(s + p)⊗t₁ᵤ pseudo-Jahn–Teller model with a state-dependent frequency: lowest level of a sector

A level |s⟩ (σz = −1) and three degenerate levels |i⟩ (σz = +1) are mixed by three degenerate vibrations aᵢ. Their number of quanta, N = Σaᵢ†aᵢ, has no cut-off, and in units of one quantum
H = N + 2.5σz − 0.25σzN + 1.5Σᵢ(|s⟩⟨i| + |i⟩⟨s|)(aᵢ + aᵢ†).
Enclose the lowest energy E among the states that H connects to |s⟩ with no quanta.

Bounds, which may include a small safety margin, are rounded outwards (lower ones down, upper ones up). Gaps, misses and percentage errors come from the printed numbers.

Rotations and reflections leave one state for each N: (Σaᵢ†²)ʲ on the starting state for N = 2j, and Σaᵢ†|i⟩⟨s| on that for N = 2j+1. Raising an |s⟩ state gives Σaᵢaᵢ† = N + 3 as the squared norm, and lowering it gives N. In this chain d(n) = ⟨n|H|n⟩ and β(n) = ⟨n−1|H|n⟩², counting sites from 0.
d(2j) = 2j − 2.5 + 0.25(2j) = 2.5j − 2.5, β(2j) = 2.25(2j).
d(2j+1) = (2j+1) + 2.5 − 0.25(2j+1) = 1.5j + 3.25, β(2j+1) = 2.25(2j+3).
Thus d = −2.5, 3.25, 0, 4.75, 2.5, 6.25, 5, 7.75, … and β = 0, 6.75, 4.5, 11.25, 9, 15.75, 13.5, 20.25, ….

For any weight q > 0, a link can lower the energy by at most qψ(n)² + (β/q)ψ(n−1)², by a completed square. So H ≥ diag R, with R(n) = d(n) − q(n) − β(n+1)/q(n+1) and q(0) = 0. The weights q(2j) = 0.75(2j) and q(2j+1) = 0.75(2j+3) give
R(2j) = 2.5j − 2.5 − 0.75(2j) − 3 = j − 5.5,
R(2j+1) = 1.5j + 3.25 − 0.75(2j+3) − 3 = −2.
So R = −5.5, −2, −4.5, −2, −3.5, … and E ≥ R(0) = −5.5.

Now keep sites 0 to 8 exact. For the tail, q(2j) = 0.625(2j) and q(2j+1) = 0.625(2j+3) give
R(2j) = 2.5j − 2.5 − 0.625(2j) − 3.6 = 1.25j − 6.1,
R(2j+1) = 1.5j + 3.25 − 0.625(2j+3) − 3.6 = 0.25j − 2.225.
Beyond site 8, R(n) ≥ R(9) = −1.225 ≥ x = −3.853, so there the pivots of H − x, eliminated inwards by p(n) = d(n) − x − β(n+1)/p(n+1), are at least q(n). From q(9) = 6.875, rounding down:
p(8): 11.353 − 24.75/6.875 → 7.753
p(7): 11.603 − 18/7.753 → 9.281
p(6): 8.853 − 20.25/9.281 → 6.671
p(5): 10.103 − 13.5/6.671 → 8.079
p(4): 6.353 − 15.75/8.079 → 4.403
p(3): 8.603 − 9/4.403 → 6.558
p(2): 3.853 − 11.25/6.558 → 2.137
p(1): 7.103 − 4.5/2.137 → 4.997
p(0): 1.353 − 6.75/4.997 → 0.002
All are positive, so E ≥ −3.853. The state ψ = (50, −26, 26, −13, 9, −4, 2, −1) has Σψ² = 4123 and Σdψ² = −6250 + 2197 + 802.75 + 202.5 + 100 + 20 + 7.75 = −2920, and the links subtract 2(1300√6.75 + 676√4.5 + 338√11.25 + 117√9 + 36√15.75 + 8√13.5 + 2√20.25) ≥ 12954.9, so ⟨H⟩ ≤ (−2920 − 12954.9)/4123 ≤ −3.85.

The coupling lowers the level by S = d(0) − E ≈ 1.35. Each row is a separate certificate, whose pivots keep more digits than the worked ones.
last site kept | lower (pivots) | upper (chain cut there) | gap/S | time
1 | −4.85 (tail) | −3.49 | 1.0 | 3 ms
3 | −3.96 | −3.79 | 0.13 | 3 ms
5 | −3.863 | −3.844 | 0.014 | 3 ms
7 | −3.8521 | −3.8509 | 8.9e-4 | 4 ms
10 | −3.8513855 | −3.8513780 | 5.6e-6 | 4 ms
13 | −3.851382204 | −3.851382169 | 2.6e-8 | 4 ms
(tail): set by the least R further out.

The bound −5.5 misses by 122% of S, of which 57% is ⟨R⟩ − R(0) and 43% the dropped squares. Uncertified, ⟨N⟩ ≈ 0.727 and ⟨σz⟩ ≈ −0.577.

Second-order perturbation theory about site 0 gives −2.5 − 6.75/5.75 ≈ −3.674, which is too high by 13% of S. Fourth order adds (6.75/5.75²)(6.75/5.75 − 4.5/2.5) ≈ −0.128, and the sum, −3.802, is too high by 3.7% of S.

With the couplings scaled by λ, new round weights, and the miss and S taken from each row's upper bound:
λ | bound from the least R | E | its miss/S
0.25 | −2.6875 | [−2.5739, −2.5738] | 154%
0.5 | −3.250 | [−2.803, −2.802] | 148%
1.5 | −9.25 | [−6.20, −6.19] | 83%
2 | −14.50 | [−10.01, −10.00] | 60%
3 | −29.50 | [−21.32, −21.31] | 44%